13 repelling beads joined by 24 springs

Classical beads a to m move in a plane. Each of the springs ab, al, am, bc, bf, bi, cd, cg, ck, de, di, dm, ef, el, fg, fj, gh, gm, hi, hl, ij, jk, jm, kl has the energy r²/2, and each of the 78 pairs of beads adds −ln r, r being their distance. Springs can cross. Enclose the lowest energy E₀.

Bounds are rounded outwards (lower ones down, upper ones up), the best c down, and energies in other dimensions up. Unless stated otherwise, gaps come from the printed bounds, and shares of the gap are rounded so that they add up.

For any w > 0, −ln r ≥ m(w) − wr²/2 with m = (1 + ln w)/2, and equality at w = 1/r². Giving each pair a weight w leaves Σ m(w) plus a quadratic form in the positions, with the matrix Ω = L − L(w), where L is the springs' graph Laplacian and L(w) that of the weights. So Ω ⪰ 0 proves E₀ ≥ Σ m(w).

Equal weights. The degrees are 3, 4, 4, 4, 3, 4, 4, 3, 4, 4, 3, 4, 4, and det(λ − L) = λ(λ − 3)³(λ − 7)(λ² − 8λ + 13)⁴. Its lowest nonzero root, 2.2679, must cover the eigenvalue 13w of L(w), so w = 0.1744 (rounded down) and E₀ ≥ −29.11.

Paths. There are 24, 54 pairs at graph distances D = 1, 2. Try w = c/D². By Cauchy–Schwarz a pair's r² is at most D times the sum of r² along a shortest path, so it loads each spring there by c/D, shared equally among such paths. The loads, divided by c, are
ab al am ck de ef el gh hi hl jk kl: 1 + 5/2 = 3.5
bc bf bi cd cg di dm fg fj gm ij jm: 1 + 4/2 = 3
Loads up to 1 keep Ω ⪰ 0, so c ≈ 0.2857. The unrounded c gives m ≈ −0.1264, −0.8195 and E₀ ≥ −47.29. Testing Ω directly allows c = 0.458, for −28.89.

Free weights. E is convex in the Gram matrix of the beads, so its minimum in 12 dimensions is easy to find, and its unrounded distances give the best w, here rounded down.
pairs | D | r | w | m | r in 2D
ab am ck de ef gh hi jk | 1 | 1.839 | 0.295 | −0.11039 | 1.02–2.51
al el hl kl | 1 | 1.953 | 0.262 | −0.16971 | 1.26–2.85
bc bf bi cd cg di dm fg fj gm ij jm | 1 | 1.724 | 0.336 | −0.04532 | 0.85–2.33
ac ad af ag ai aj be bh bk ce ch dh dk eg ei ej em fh fk gk hj hm ik km | 2 | 2.646 | 0.142 | −0.47596 | 1.55–3.86
ae ah ak eh ek hk | 2 | 2.803 | 0.127 | −0.53178 | 1.83–4.34
bd bg bj cf ci cm dg dj fi fm gj im | 2 | 2.069 | 0.233 | −0.22836 | 0.87–2.55
bl cl dl fl gl il jl lm | 2 | 2.517 | 0.157 | −0.42575 | 1.37–3.50
bm cj df gi | 2 | 1.979 | 0.255 | −0.18325 | 1.04–1.43
Ω has the diagonal 0.915, 1.16, 1.16, 1.16, 0.915, 1.16, 1.16, 0.915, 1.16, 1.16, 0.915, 1.696, 1.16, and exact elimination finds only the positive pivots 0.915, 0.617, 0.639, 0.724, 0.03, 0.305, 0.03, 0.02, 0.01, 0.02, 0.01, 0.008. So E₀ ≥ −23.60. Weights of 14 digits (0.01 s) give −23.47, and with the best of 150 descents in 2D,
−23.47 ≤ E₀ ≤ −15.18.

Relative to the spring energy, which the virial theorem fixes at 39, the gap is 36% with equal weights, 82% with paths, 35% with the best c and 21% with free weights. The relaxed optimum spans 7 dimensions (numerically), with Σx² = 6.99, 5.60, 5.60, 5.60, 2.61, 2.61, 2.61 along its principal axes. The trial has Σx² = 17.8, 15.2. Of the gap, from unrounded values, 0.8% is the quadratic form Ω, and the tangents lose 99.2%, led by the rows of bd (21.3%), ac (18.7%) and bc (14.4%). The best energies found in 1D (3.39) and in 3D (−20.06) obey the same bound.